The critical coupling of a confined well in two dimensions

(a) A particle in two dimensions is kept in r < 1, with ψ = 0 at r = 1. It has H = p² − λv, with ħ = 1 and v = 2 − r³. Enclose the coupling λ₁ above which it has a negative level.
(b) As in (a), with v = 3 − r³.
(c) As in (a), with v = 4 − r³.

Bounds are rounded outwards (lower ones down, upper ones up), and β is rounded up. Gaps and percentages come from the rounded numbers as printed.

(a) The lowest state f is radial. Here ∇²f = f″ + f′/r, with weight r. The wall sets f(1) = 0. Let G invert f ↦ −∇²f; here Grⁿ = (1 − rⁿ⁺²)/((n + 2)²). Then 1/λ₁ is the top eigenvalue of the positive Birman–Schwinger operator K = Gv. The trace of K is (Gv)(0) = 1/2 − 1/25 = 23/50, so λ₁ ≥ 50/23 > 2.17.

For f > 0 and g = Kf, −∇²g = vf, so Barta's inequality and the Rayleigh quotient of g give inf f/g ≤ λ₁ ≤ ∫vfg/∫vg². Integrals use ∫rⁿ = 1/(n + 2) with the weight.

With f = 1, vf = 2 − r³ and g = (1/50)h, where h = 23 − 25r² + 2r⁵.
  (1 − r)(23 + 23r − 2r² − 2r³ − 2r⁴)(f/g − 13/6) = 1/6 + 325r²/6 − 13r⁵/3 = r²(1 − r)(13/3 + 13r/3 + 13r²/3) + 299r²/6 + 1/6 ≥ 0
  ∫vfh = 23 − 25/2 − 23/5 + 29/7 − 1/5 = 689/70
  ∫vh² = 529 − 575 − 529/5 + 625/3 + 1334/7 − 275/3 − 46/5 + 9 − 4/15 = 5424/35
So λ₁ ≥ 13/6 > 2.16 and λ₁ ≤ 50·(689/70)/(5424/35) = 17225/5424 < 3.18.

By the trace, K's other eigenvalues are at most 23/50 − 5424/17225 ≤ 0.15 = β. This f has ∫vf² = 1 − 1/5 = 4/5, and Temple's inequality for K gives λ₁ ≥ (∫vfg − β∫vf²)/(∫vg² − β∫vfg) = (689/3500 − 0.15·(4/5))/(1356/21875 − 0.15·(689/3500)) = 26900/11361 > 2.36.

So 2.36 ≤ λ₁ ≤ 3.18, a gap of 27% of λ₁ itself. Numerically (uncertified) λ₁ ≈ 3.083. On the same scale the lower bounds 2.17, 2.16 and 2.36 miss it by 30%, 30% and 23%, and the upper by 3.1%.

(b) The trace of K is (Gv)(0) = 3/4 − 1/25 = 71/100, so λ₁ ≥ 100/71 > 1.408.

With f = 1, vf = 3 − r³ and g = (1/100)h, where h = 71 − 75r² + 4r⁵.
  (1 − r)(71 + 71r − 4r² − 4r³ − 4r⁴)(f/g − 7/5) = 3/5 + 105r² − 28r⁵/5 = r²(1 − r)(28/5 + 28r/5 + 28r²/5) + 497r²/5 + 3/5 ≥ 0
  ∫vfh = 213/2 − 225/4 − 71/5 + 87/7 − 2/5 = 6731/140
  ∫vh² = 15123/2 − 15975/2 − 5041/5 + 5625/2 + 12354/7 − 825 − 284/5 + 54 − 16/15 = 486001/210
So λ₁ ≥ 7/5 = 1.4 and λ₁ ≤ 100·(6731/140)/(486001/210) < 2.078.

By the trace, K's other eigenvalues are at most 71/100 − 486001/1009650 ≤ 0.23 = β. This f has ∫vf² = 3/2 − 1/5 = 13/10, and Temple's inequality for K gives λ₁ ≥ (∫vfg − β∫vf²)/(∫vg² − β∫vfg) = (6731/14000 − 0.23·(13/10))/(486001/2100000 − 0.23·(6731/14000)) > 1.504.

So 1.504 ≤ λ₁ ≤ 2.078, a gap of 29% of λ₁ itself. Numerically (uncertified) λ₁ ≈ 2.0114. On the same scale the lower bounds 1.408, 1.400 and 1.504 miss it by 30%, 30% and 25%, and the upper by 3.3%.

(c) The trace of K is (Gv)(0) = 1 − 1/25 = 24/25, so λ₁ ≥ 25/24 > 1.041.

With f = 1, vf = 4 − r³ and g = (1/25)h, where h = 24 − 25r² + r⁵.
  (1 − r)(24 + 24r − r² − r³ − r⁴)(f/g − 25/24) = 625r²/24 − 25r⁵/24 = r²(1 − r)(25/24 + 25r/24 + 25r²/24) + 25r² ≥ 0
  ∫vfh = 48 − 25 − 24/5 + 29/7 − 1/10 = 1557/70
  ∫vh² = 1152 − 1200 − 576/5 + 1250/3 + 1392/7 − 275/3 − 24/5 + 9/2 − 1/15 = 75661/210
So λ₁ ≥ 25/24 > 1.041 and λ₁ ≤ 25·(1557/70)/(75661/210) < 1.544.

By the trace, K's other eigenvalues are at most 24/25 − 75661/116775 ≤ 0.32 = β. This f has ∫vf² = 2 − 1/5 = 9/5, and Temple's inequality for K gives λ₁ ≥ (∫vfg − β∫vf²)/(∫vg² − β∫vfg) = (1557/1750 − 0.32·(9/5))/(75661/131250 − 0.32·(1557/1750)) = 41175/38293 > 1.075.

So 1.075 ≤ λ₁ ≤ 1.544, a gap of 31% of λ₁ itself. Numerically (uncertified) λ₁ ≈ 1.4925. On the same scale the lower bounds 1.041, 1.041 and 1.075 miss it by 30%, 30% and 28%, and the upper by 3.5%.